Anharmonic zero-point energy of BrSN

In dimensionless normal coordinates q ∈ ℝ³, without rotational and Coriolis terms, model BrSN by H = Σωᵢ(pᵢ² + qᵢ²)/2 + V₃ + V₄ + 0.3Σqᵢ⁶, with pᵢ = −i∂ᵢ. In cm⁻¹, ω₁ = 1371 (N–S stretch), ω₂ = 354 (mixed) and ω₃ = 223 (mixed), and

V₃ = −74q₁³ + 55q₁q₂² − 85q₁q₂q₃ + 30q₁q₃² − 8.6q₂³ − 15q₂²q₃ − 6.4q₃³,
V₄ = 4.8q₁⁴ − 12q₁²q₂² + 18q₁²q₂q₃ − 7.1q₁²q₃² + 1.4q₂⁴ − 2.7q₂³q₃ + 5.1q₂²q₃² + 0.59q₃⁴.

These are the leading terms, rounded, of a fit to B3LYP/def2-TZVPP gradients, and the sextic wall is added by hand. Bound the lowest eigenvalue E. All claims are about this model, not about experiment.

Bounds, including any figure marked "at least", are rounded outwards (lower ones down, upper ones up), and the threshold for t is rounded up. Widths and percentages come from the printed numbers.

The wall is needed. Without it, the potential along q = t(1, 0, 1) is 797t² − 50.4t³ − 1.71t⁴, negative beyond t = 11.5, so a wave packet moved out there has arbitrarily low energy.

The harmonic ground state has energy 974, plus ¾(4.8 + 1.4 + 0.59) + ¼(−12 − 7.1 + 5.1) = 1.5925 from V₄ and 1.6875 from the wall. So E ≤ 977.28. At second order, V₃'s mean slopes lower this by 68.5²/2742 + 12.9²/708 + 17.1²/446 = 2.602, and its three-quantum states by 2.108 (0.999 from q₁³). The result, 972.570, is no bound.

For polynomials Wᵢ(q), ‖(∂ᵢ + Wᵢ)ψ‖² ≥ 0 says that pᵢ² ≥ ∂ᵢWᵢ − Wᵢ². So E ≥ L if the potential plus Σωᵢ(∂ᵢWᵢ − Wᵢ²)/2 − L is a sum of squares. A semidefinite program finds W and a Gram matrix of size 20, which are then made exact and checked. The slack is the distance from L to the best upper bound, 972.648, relative to the 4.63 by which the harmonic state lies above that.

terms in Wᵢ | coefficients | L | slack | time
linear | 12 | 711.2 | 5650% | 100 ms
linear, and qᵢ², qᵢ³ | 18 | 876.2 | 2080% | 90 ms
any quadratic (without qᵢ³) | 30 | 906.8 | 1420% | 100 ms
cubic in qᵢ and one other mode | 48 | 945.4 | 589% | 100 ms
any cubic | 60 | 971.83 | 18% | 200 ms

Ritz's method gives E ≤ 974.70 with up to 2 quanta (10 states), 972.659 with up to 4 quanta (35 states), 972.649 with up to 6 quanta (84 states) and 972.648 with up to 14 quanta (680 states).

The last certificate's largest terms are

W₁ ≈ 0.999q₁ − 0.054q₁² − 0.043 − 0.041q₂q₃ + 0.025q₂²
W₂ ≈ q₂ + 0.058q₁q₂ − 0.052q₁q₃ − 0.029q₂q₃ − 0.023q₂²
W₃ ≈ 1.005q₃ − 0.05 − 0.047q₁q₂ + 0.035q₁q₃ − 0.027q₃²

To first order, −74q₁³ calls for 3·(−74)/4113 = −0.054 as the coefficient of q₁² in W₁; the optimum has −0.054. The dual program is a relaxation: it minimizes the energy over moments of q that obey just these inequalities. The next table gives the fall in L when one Wᵢ alone is kept linear, and uncertified moments for linear W / cubic W / the best Ritz state.

mode | loss | ⟨q⟩ | ⟨q²⟩ | ⟨q⁴⟩
1 (1371) | 120 | −0.064 / 0.050 / 0.049 | 0.652 / 0.508 / 0.507 | 10.33 / 0.77 / 0.78
2 (354) | 5.4 | 0.003 / 0.035 / 0.034 | 1.010 / 0.502 / 0.499 | 16.02 / 0.76 / 0.75
3 (223) | 3.4 | 0.040 / 0.074 / 0.073 | 1.044 / 0.504 / 0.501 | 14.71 / 0.77 / 0.75

Of the first row's slack, the second row (one-mode terms) removes 63%, and the fourth (those and pairs of modes) 90%. For this model of BrSN, 971.83 ≤ E ≤ 972.648, a width of 0.084% of E. The harmonic value 974 is too high by at least 1.3, and the second-order one is not excluded. With the wall raised from 0.3, the same methods give [973.9, 976.0] (width 2.1) at 0.9 and [980.6, 986.1] (width 5.5) at 3.

Gaps and ratios use the printed bounds unless stated. Intermediate decimals and uncertified values are each rounded from full precision. The final lower bound is the row 'any cubic', and needs its whole certificate, not just the terms printed.